29 free fermions in a floor plan of ten rectangles

A B C ·
D E F ·
G H I J

The lettered columns are 3, 1, 2 and 3 wide, and the rows, from the top, 1, 2 and 1 high. Spinless fermions fill the lowest 29 levels λₙ of the continuum −∇² in their union, which has hard walls. Bound each level and the total energy. How evenly do they spread?

Bounds are rounded outwards (lower ones down, upper ones up). Gaps and percentages come from the printed bounds.

With area 27, the Li–Yau bound on the sum is 2π×29²/27 ≥ 195.7. Cutting the region into rectangles, and freeing each side that isn't entirely wall, lowers every level. A rectangle's levels are π² times the sum of (half-waves/length)² along x and y:

piece | size | hard on | levels/π²
ABCDEFGHI | 6×4 | left, bottom, top | (1/12)² + (1/4)² = 5/72; (1/4)² + (1/4)² = 1/8; (5/12)² + (1/4)² = 17/72; (1/12)² + (1/2)² = 37/144; (1/4)² + (1/2)² = 5/16; (7/12)² + (1/4)² = 29/72; (5/12)² + (1/2)² = 61/144; (1/12)² + (3/4)² = 41/72; (7/12)² + (1/2)² = 85/144; (1/4)² + (3/4)² = 5/8; (3/4)² + (1/4)² = 5/8; (5/12)² + (3/4)² = 53/72; (3/4)² + (1/2)² = 13/16; (7/12)² + (3/4)² = 65/72; (11/12)² + (1/4)² = 65/72; (1/12)² + 1 = 145/144; (1/4)² + 1 = 17/16; (11/12)² + (1/2)² = 157/144; (3/4)² + (3/4)² = 9/8; (5/12)² + 1 = 169/144; (13/12)² + (1/4)² = 89/72; (7/12)² + 1 = 193/144; (11/12)² + (3/4)² = 101/72; (13/12)² + (1/2)² = 205/144; (3/4)² + 1 = 25/16; (1/12)² + (5/4)² = 113/72; (1/4)² + (5/4)² = 13/8; (5/4)² + (1/4)² = 13/8; too high: (5/12)² + (5/4)² = 125/72
J | 3×1 | right, bottom, top | (1/6)² + 1 = 37/36; (1/2)² + 1 = 5/4; too high: (5/6)² + 1 = 61/36

Hard partitions raise every level:

piece | size | levels/π²
ABCDEFGHI | 6×4 | (1/6)² + (1/4)² = 13/144; (1/3)² + (1/4)² = 25/144; (1/6)² + (1/2)² = 5/18; (1/2)² + (1/4)² = 5/16; (1/3)² + (1/2)² = 13/36; (1/2)² + (1/2)² = 1/2; (2/3)² + (1/4)² = 73/144; (1/6)² + (3/4)² = 85/144; (1/3)² + (3/4)² = 97/144; (2/3)² + (1/2)² = 25/36; (5/6)² + (1/4)² = 109/144; (1/2)² + (3/4)² = 13/16; (5/6)² + (1/2)² = 17/18; (2/3)² + (3/4)² = 145/144; (1/6)² + 1 = 37/36; 1 + (1/4)² = 17/16; (1/3)² + 1 = 10/9; (1/2)² + 1 = 5/4; 1 + (1/2)² = 5/4; (5/6)² + (3/4)² = 181/144; (7/6)² + (1/4)² = 205/144; (2/3)² + 1 = 13/9; 1 + (3/4)² = 25/16; (1/6)² + (5/4)² = 229/144; (7/6)² + (1/2)² = 29/18; (1/3)² + (5/4)² = 241/144; (5/6)² + 1 = 61/36; too high: (1/2)² + (5/4)² = 29/16
J | 3×1 | (1/3)² + 1 = 10/9; (2/3)² + 1 = 13/9; too high: 1 + 1 = 2

Crouzeix–Raviart levels μₙ on triangles of diameter at most h give 1/λₙ ≤ 1/μₙ + (0.1893h)² (Liu). This proves λ₃₃ ≥ 18.7, which lets the Lehmann–Goerisch method turn 32 piecewise polynomial Ritz functions into lower bounds. Level by level, there are four lower bounds and two upper ones:

n | ≥ cut | ≥ enclosing 9×4 box | ≥ Liu | ≥ Lehmann | ≤ Ritz | ≤ partitioned
1 | 0.68 | 0.73 | 0.88 | 0.88984 | 0.88985 | 0.90
2 | 1.23 | 1.10 | 1.70 | 1.70856 | 1.70857 | 1.72
3 | 2.33 | 1.71 | 2.72 | 2.73746 | 2.73747 | 2.75
4 | 2.53 | 2.56 | 3.06 | 3.07182 | 3.07183 | 3.09
5 | 3.08 | 2.58 | 3.53 | 3.54752 | 3.54753 | 3.57
6 | 3.97 | 2.95 | 4.85 | 4.88106 | 4.88107 | 4.94
7 | 4.18 | 3.56 | 4.96 | 4.98894 | 4.98895 | 5.01
8 | 5.62 | 3.66 | 5.78 | 5.81848 | 5.81849 | 5.83
9 | 5.82 | 4.41 | 6.55 | 6.59744 | 6.59745 | 6.65
10 | 6.16 | 5.00 | 6.72 | 6.77484 | 6.77486 | 6.86
11 | 6.16 | 5.51 | 7.36 | 7.42099 | 7.42101 | 7.48
12 | 7.26 | 5.67 | 7.87 | 7.94137 | 7.94139 | 8.02
13 | 8.01 | 6.03 | 8.97 | 9.07008 | 9.07012 | 9.33
14 | 8.91 | 6.58 | 9.65 | 9.75045 | 9.75048 | 9.94
15 | 8.91 | 6.64 | 10.03 | 10.13518 | 10.13526 | 10.15
16 | 9.93 | 6.85 | 10.24 | 10.35577 | 10.35582 | 10.49
17 | 10.14 | 7.50 | 10.56 | 10.68037 | 10.68040 | 10.97
18 | 10.48 | 8.41 | 10.85 | 10.96620 | 10.96625 | 10.97
19 | 10.76 | 8.43 | 11.59 | 11.73309 | 11.73321 | 12.34
20 | 11.10 | 8.59 | 12.18 | 12.33314 | 12.33326 | 12.34
21 | 11.58 | 9.93 | 12.23 | 12.37645 | 12.37661 | 12.41
22 | 12.19 | 9.99 | 13.00 | 13.16542 | 13.16558 | 14.06
23 | 12.33 | 10.26 | 13.86 | 14.05769 | 14.05802 | 14.26
24 | 13.22 | 10.35 | 14.06 | 14.25591 | 14.25616 | 14.26
25 | 13.84 | 10.48 | 14.92 | 15.14063 | 15.14113 | 15.43
26 | 14.05 | 10.96 | 15.44 | 15.68495 | 15.68594 | 15.70
27 | 15.42 | 11.52 | 15.48 | 15.72780 | 15.72893 | 15.91
28 | 15.48 | 11.81 | 16.18 | 16.43897 | 16.44025 | 16.52
29 | 16.03 | 12.33 | 16.30 | 16.56042 | 16.56189 | 16.73

Below, bracketing sums the cut and partitioned columns, and the finer Liu row and the last row sum theirs. The other rows are separate runs. Rows with a polynomial degree use Lehmann–Goerisch and Ritz, on meshes that are plain or graded towards the re-entrant corners. Liu's totals are compared with the last upper bound.

method | size | total ≥ | total ≤ | gap/upper | time
bracketing | 2 and 2 pieces | 251 | 279 | 10% | –
Liu, h = 0.56 | 690 edges | 231.9 | – | 16% | 0.1 s
Liu, h = 0.14 | 11400 edges | 271.5 | – | 1.2% | 2.9 s
degree 2 | 211 functions | no bound, as Ritz value 32 is 19.71 | 289.5 | – | 20 ms
degree 3 | 496 functions | 265.7 | 275.8 | 3.7% | 70 ms
degree 3, graded | 598 functions | 266.8 | 275.7 | 3.2% | 0.1 s
degree 5, graded | 2006 functions | 274.8108 | 274.8178 | 0.0025% | 0.2 s

A uniform gas would have 1.07 particles per unit area. The trial determinant has these densities, uncertified and rounded one by one:

0.95 1.07 0.92    ·
1.25 1.36 1.20    ·
0.97 1.05 1.02 0.73